How much charge puts BBe⁸⁺'s 1sσ level at −32?

An electron in ℝ³ has H = −½Δ − λ(5/r_A + 4/r_B) in atomic units, with A and B fixed 0.25 apart. 1sσ is the lowest level with axial angular momentum 0. We enclose the coupling λ at which its energy is −32.

Bounds are rounded outwards (lower ones down, upper ones up), and the denominator ⟨P·WP⟩ is rounded down. Gaps come from the printed bounds.

Put ξ = (r_A+r_B)/0.25, η = (r_B−r_A)/0.25 and ψ = e^(−ξ)P(ξ,η). Times 2r_Ar_B, the equation becomes LP = λWP, with W = 2.25ξ + 0.25η ≥ 2 and
LP = −(ξ²−1)(P_ξξ − 2P_ξ) − 2ξ(P_ξ − P) − (1−η²)(P_ηη − P) + 2ηP_η.
L is symmetric for the weight e^(−2ξ), under which ξ and η are independent, with ⟨ξ⟩ = 3/2, ⟨ξ²⟩ = 5/2, ⟨ξ³⟩ = 19/4, ⟨ξ⁴⟩ = 21/2, ⟨η²⟩ = 1/3, ⟨η⁴⟩ = 1/5, ⟨η⁶⟩ = 1/7 and ⟨η⁸⟩ = 1/9.

λ is the lowest eigenvalue of this problem, and Temple's bound needs a floor ρ under the second. The values of 1/λ are the eigenvalues of the attraction relative to −½Δ + 32. For one charge Z they are (1/8)Z times 1 (once), 1/2, 1/3, …, from hydrogen's levels at m = 0. By Weyl's inequality, the sum's second is at most A's second plus B's first. So 1/λ₂ ≤ (5/8)(1/2) + (1/2)(1), and ρ = 16/13 will do. Adding the two top ones already gives λ ≥ 8/9.

L acts as
L(1) = 1 + 2ξ − η²,
L(η) = 3η + 2ξη − η³,
L(ξ) = −2 − ξ + 4ξ² − ξη²,
L(η²) = −2 + 7η² + 2ξη² − η⁴,
so P = 24 + 2ξ + 4η + 5η² has LP = 10 + 46ξ + 12η + 8ξ² + 8ξη + 11η² + 8ξη² − 4η³ − 5η⁴ and WP = 54ξ + 6η + 4.5ξ² + 9.5ξη + η² + 11.25ξη² + 1.25η³.
Then ⟨P·LP⟩/⟨P·WP⟩ ≈ 3106.562/2889.125, the mean, is between 1.07526 and 1.07527, so λ ≤ 1.07527. The residual f = LP − 1.08WP is
10 − 12.32ξ + 5.52η + 3.14ξ² − 2.26ξη + 9.92η² − 4.15ξη² − 5.35η³ − 5η⁴.
Averaged over η, f² is about 156.854 − 344.922ξ + 268.301ξ² − 86.0569ξ³ + 9.85960ξ⁴, and its exact coefficients give ⟨f²⟩ ≤ 4.98. The variance is at most ⟨f²/W⟩/⟨P·WP⟩, and W ≥ 2 puts that under 4.98/(2×2889.125) ≤ 0.000862. Temple's bound, mean − variance/(ρ − mean), is λ ≥ 1.07526 − 0.000862/(16/13 − 1.07527) ≥ 1.0697.

Goerisch's device recovers what W ≥ 2 wastes: for any polynomial w, ⟨f²/W⟩ ≤ 2⟨fw⟩ − ⟨Ww²⟩ + ⟨(f−Ww)²⟩/2. From 2.49 at w = 0, the best w of degrees (0,1) in ξ and η gives 2.16 (λ ≥ 1.07045), (1,2) gives 1.79 (λ ≥ 1.07127), (1,4) gives 1.65 (λ ≥ 1.07158), (2,6) gives 1.25 (λ ≥ 1.07247) and (4,8) gives 1.14 (λ ≥ 1.07272).

At w = 0, dropping any term but the 24 from 24 + 2ξ + 4η + 5η² leaves [1.050, 1.080] without 4η, [1.031, 1.078] without 2ξ and [0.984, 1.080] without 5η².

Lehmann's method maximizes Temple's bound over all P of given degrees in ξ and η, still with ρ = 16/13. The small w has the same degrees as P, and the large w, which the gap refers to, one more in ξ and two more in η. Each row raises whichever degree turns out to help more.
degrees | λ ≥ (small w) | λ ≥ (large w) | λ ≤ | gap/λ | time
(0,0) | 0.932 | 0.986 | 1.087 | 9.4% | 2 ms
(1,0) | 0.971 | 1.014 | 1.084 | 6.5% | 3 ms
(1,1) | 0.988 | 1.021 | 1.080 | 5.5% | 6 ms
(1,2) | 1.0720 | 1.0731 | 1.0752 | 0.20% | 10 ms
(2,2) | 1.07382 | 1.07428 | 1.07509 | 0.075% | 20 ms
(2,3) | 1.07462 | 1.07477 | 1.07506 | 0.027% | 40 ms
(3,3) | 1.07483 | 1.07491 | 1.07506 | 0.014% | 60 ms
(3,4) | 1.075007 | 1.075022 | 1.075050 | 0.0026% | 0.2 s
(4,4) | 1.0750405 | 1.0750435 | 1.0750493 | 0.00054% | 0.3 s

By scaling, charges 5 and 4 at the distance 0.25λ have the energy (−32)/λ². By the virial theorem, distance times energy falls as they part, so BBe⁸⁺ at 0.25 has 1sσ above (−32)/1.075043 ≥ −29.77.